Moment bounds for a linear bridge between two t₂g² ions

The cluster has eight orbitals and eight electrons, with model parameters in eV:
- ions A and B: orbitals xz, yz and xy at ε = −1.2, with xz raised by 0.5; U = 5, J = 0.8
- ligand L: orbitals x and y at ε = −6; U = 3, J = 0.6
Each atom has Σ εᵢnᵢ + U Σ nᵢ↑nᵢ↓, plus Kanamori's (U − 5J/2)nᵢnⱼ − 2J Sᵢ·Sⱼ + J(c†ᵢ↑c†ᵢ↓cⱼ↓cⱼ↑ + h.c.) for each pair of its orbitals. The hopping −t Σσ (c†ᵢσ cⱼσ + h.c.) has t = 0.7 for A(xz)–L(x), A(yz)–L(y), B(xz)–L(x) and B(yz)–L(y).

E(S) is this finite model's lowest energy with total spin S, measured from −11.6 eV, the rounded minimum without hopping. Do high-degree operators on single atoms or bilinears between atoms give the better lower bound?

Bounds are rounded outwards (lower ones down, upper ones up, after a tiny safety margin that can shift even round values). Gaps and percentages come from the printed numbers, and those marked ≤ are rounded up.

Writing n(s) for n electrons with spin s, the interacting atoms have these lowest energies at and near their fillings:
- A and B: 1(1/2) at −1.2; 2(0) at 1.8; 2(1) at 0.2; 3(1/2) at 6.957; 3(3/2) at 4.7
- L: 2(0) at −9.6; 2(1) at −10.8; 3(1/2) at −12; 4(0) at −12

Without hopping, a lowest state has 2(1) on A, 4(0) on L and 2(1) on B, at 0.2 − 12 + 0.2. With it, numerical eigenvectors give E(0) ≤ −0.5030, E(1) ≤ −0.5016, E(2) ≤ −0.4987, E(3) ≤ 4.2399 and E(4) ≤ 10.2001. For certified lower bounds we minimize ⟨H⟩ over symmetric moments that make ⟨X†Y⟩ positive semidefinite for X and Y in one list for the whole cluster, in a state annihilated by Σnᵢ − 8, by the total Sᶻ − S and S⁺, and by operators that lead to an impossible sector. The list always has 1, c, c† and the bilinears within each atom.

One route adds the bilinears between atoms, which gives the D, Q and G conditions. The other makes each interacting atom's density matrix positive, and adds the spin-½ parts of its cubic operators c†cc and quintic ones c†c†ccc, with adjoints, in which just one orbital, a hopping one, appears an odd number of times. For example, with A's orbitals numbered in order, the commutator of c₁↑ with that atom's energy is −0.7c₁↑ + 5n₁↓c₁↑ + 2.6n₂↑c₁↑ + 3.4n₂↓c₁↑ − 0.8S⁻₂c₁↓ + 0.8c†₁↓c₂↓c₂↑ + 2.6n₃↑c₁↑ + 3.4n₃↓c₁↑ − 0.8S⁻₃c₁↓ + 0.8c†₁↓c₃↓c₃↑. Spin dressing adds Sᶻc↑ + S⁻c↓, with an ion's spin and another atom's hopping electron.

constraints | moments for each S | seconds | E(0) ≥ | E(1) ≥ | E(2) ≥ | gap/|E(0)|
atomic density matrices | 106, 213, 213 | 0.5 | −0.833 | −0.746 | −0.613 | 66%
those + cubic | 254, 509, 509 | 1.2 | −0.5672 | −0.5552 | −0.5003 | 13%
those + cubic + quintic | 1344, 2689, 2689 | 27 | −0.5629 | −0.5486 | −0.4995 | 12%
DQG | 158, 366, 366 | 1 | −0.5085 | −0.5078 | −0.4998 | 1.1%
DQG + atomic density matrices | 190, 431, 431 | 1.2 | −0.5081 | −0.5075 | −0.4997 | 1.0%
both routes | 1392, 2835, 2835 | 29 | −0.5054 | −0.5040 | −0.4990 | 0.48%
both + spin dressing | 1573, 3242, 3242 | 43 | −0.5045 | −0.5031 | −0.4989 | 0.30%

For the singlet, which hopping takes down to −0.503 eV, the atomic route leaves 11 times the gap that DQG does. The trial states put the triplet 1.4 meV above the singlet, but the best bracket on E(1) is 1.5 meV wide, so the table doesn't prove that order. These are some uncertified optimal moments for S = 0, each rounded on its own, where a hop is Σσ (c†c + h.c.).

mean of | first row | with cubic | DQG | last row | trial state, symmetrized
electrons in A(xz) | 0.085 | 0.047 | 0.035 | 0.034 | 0.033
electrons in A(yz) | 1.000 | 1.005 | 1.009 | 1.009 | 1.009
electrons in A(xy) | 1.000 | 1.000 | 1.000 | 1.000 | 1.000
electrons in L(x) | 1.915 | 1.931 | 1.932 | 1.933 | 1.934
electrons in L(y) | 1.915 | 1.964 | 1.980 | 1.981 | 1.981
spin squared on A | 2.148 | 2.054 | 2.028 | 2.028 | 2.027
hop A(xz)–L(x) | 0.570 | 0.512 | 0.503 | 0.499 | 0.497
hop A(yz)–L(y) | 0.570 | 0.278 | 0.203 | 0.199 | 0.196
spin product of A and B | −2.085 | −2.015 | −1.995 | −1.996 | −1.996

Scaling every hopping changes the comparison as follows.

S | factor | E(S) ≤ | with cubic | gap | DQG | gap
0 | 0.25 | −0.03258 | −0.0364 | 12% | −0.03271 | 0.40%
0 | 0.5 | −0.12932 | −0.1447 | 12% | −0.13005 | 0.56%
0 | 2 | −1.8524 | −2.245 | 21% | −1.8904 | 2.1%
0 | 4 | −6.2504 | −7.705 | 23% | −6.416 | 2.6%
1 | 0.25 | −0.03257 | −0.0353 | 8.4% | −0.03280 | 0.71%
1 | 0.5 | −0.1292 | −0.1407 | 8.9% | −0.1304 | 0.93%
1 | 2 | −1.8345 | −2.203 | 20% | −1.8673 | 1.8%
1 | 4 | −6.3079 | −7.628 | 21% | −6.525 | 3.4%
2 | 0.25 | −0.032562 | −0.032570 | ≤0.03% | −0.032576 | ≤0.05%
2 | 0.5 | −0.12903 | −0.12914 | 0.085% | −0.12915 | 0.093%
2 | 2 | −1.7963 | −1.8730 | 4.3% | −1.8023 | 0.33%
2 | 4 | −6.8134 | −6.930 | 1.7% | −6.8319 | 0.27%